Closed-form bounds for a C₂₃H₁₇ radical with four hexagons in the Hubbard model

The molecule is C₂₃H₁₇, with the SMILES C=Cc1cccc2c1ccc1ccc([CH]c3ccccc3)cc12. Its 23 carbons, numbered in that order, have one π orbital each, and the 26 bonds are 1–2–…–21, 22–23, 3–8, 7–23, 11–23, 14–22 and 16–21. The Hamiltonian is H = −t Σ hᵢⱼ + U Σ nᵢ↑nᵢ↓, where hᵢⱼ = Σσ (c†ᵢσ cⱼσ + h.c.) hops along a bond. Here t = 1 and U = 2.4, so energies are in units of t.

We bracket E₀, the lowest energy of this finite lattice model with 23 π electrons, from the bond graph and its spectrum. Working figures are rounded, while bounds come from interval arithmetic.

Bounds are rounded outwards (lower ones down, upper ones up), and working figures to the nearest. Gaps and percentages come from the printed bounds.

The graph is bipartite, with the 12 atoms 1, 3, 5, 7, 9, 11, 13, 15, 17, 19, 21 and 22 on one sublattice and 11 on the other, so by Lieb's theorem the ground state has spin 1/2. Its adjacency matrix A has one zero eigenvalue, and the others are ±x, where y = x² solves y¹¹ − 26y¹⁰ + 289y⁹ − … − 275 = 0. So x = 2.4805, 2.1999, 2.0284, 1.6565, 1.5158, 1.2877, 1.1681, 1 (twice), 0.7308 and 0.5428. Dropping the repulsion gives E₀ ≥ −2Σx ≥ −31.222.

At half filling the repulsion equals 1.2Σ(nᵢ − 1)². Give each atom all of its repulsion and half of each hop. Its d neighbours act as one orbital with hopping √d/2, so that star's lowest energy is 0.6 − √(0.36 + d). With one of degree 1, 15 of degree 2 and seven of degree 3, E₀ ≥ −0.5662 − 15×0.9363 − 7×1.2331 = −23.2424.

Langer and Mattis's bound splits H − 13.8 by spin, into two copies of Tσ + 0.6Σsᵢ(nᵢσ − ½), where Tσ is one spin's hopping and sᵢ = 2nᵢ,−σ − 1 = ±1 is conserved. With s the diagonal matrix of those signs, each is at least −½tr√(A² + 0.36 − 0.6(As + sA)). Changing sign on one sublattice reverses only the last term, so by concavity it can be dropped:
E₀ ≥ 13.8 − tr√(A² + 0.36) ≈ 13.8 − 2(2.5520 + 2.2803 + 2.1153 + 1.7618 + 1.6302 + 1.4206 + 1.3132 + 2×1.1662 + 0.9456 + 0.8091) − 0.6 = −21.1210, and the certified bound is E₀ ≥ −21.122.

For upper bounds, let the two spins fill the negative levels of −A with opposite staggered potentials ±Δ. At Δ = 0.5, with ω = √(x² + Δ²), each eigenvalue ±x contributes −x²/ω to the hopping energy and Δ/ω to the total staggered moment.

x | eigenvalues | ω | x²/ω | Δ/ω
2.4805 | 2 | 2.5304 | 2.4316 | 0.1976
2.1999 | 2 | 2.2560 | 2.1452 | 0.2216
2.0284 | 2 | 2.0891 | 1.9695 | 0.2393
1.6565 | 2 | 1.7303 | 1.5858 | 0.2890
1.5158 | 2 | 1.5961 | 1.4395 | 0.3133
1.2877 | 2 | 1.3814 | 1.2004 | 0.3620
1.1681 | 2 | 1.2706 | 1.0739 | 0.3935
1.0000 | 4 | 1.1180 | 0.8945 | 0.4472
0.7308 | 2 | 0.8855 | 0.6031 | 0.5647
0.5428 | 2 | 0.7380 | 0.3992 | 0.6775
0.0000 | 1 | 0.5000 | 0.0000 | 1.0000

The hopping energy is −29.2744, and the moment per atom is m = 0.40460. Each atom's double occupancy is (1 − mᵢ²)/4, and uneven moments only lower the total, so this spin-density wave's repulsion is at most 13.8(1 − m²) ≈ 11.5409, and E₀ ≤ −17.733. A self-consistent unrestricted determinant reaches −17.806, with |n↑ − n↓| = 0.61 (1), 0.59 (15), 0.45 (2), 0.44 (22), 0.39 (13), 0.38 (4, 6, 9, 10, 12), 0.37 (17, 21), 0.35 (19), 0.34 (5), 0.32 (3, 18, 20), 0.29 (14), 0.28 (11, 23) and 0.27 (7, 8, 16) on the atoms in brackets.

A product of singlets puts the six-electron ground state on the hexagons {3, 4, 5, 6, 7, 8}, {11, 12, 13, 14, 22, 23} and {16, 17, 18, 19, 20, 21} (at most −4.9928 each) and the two-electron one on 1–2 and 9–10 (1.2 − √5.44 = −1.1324 each), and leaves one electron on atom 15. The other six bonds average to zero, so E₀ ≤ −17.243.

With the unrestricted determinant, −21.122 ≤ E₀ ≤ −17.806, a gap of 19% of that state's binding energy from separate atoms. Redoing the closed-form constructions at other U gives:

U | E₀ ≥ | ≤ spin-density wave | ≤ product of singlets | gap to the best of these
0.5 | −28.619 | −28.351 | −25.356 | 0.95%
1 | −26.301 | −25.488 | −22.926 | 3.2%
2 | −22.428 | −19.834 | −18.700 | 13%
4 | −16.953 | −11.960 | −12.662 | 34%
8 | −10.967 | −6.353 | −7.088 | 55%
16 | −6.164 | −3.230 | −3.673 | 68%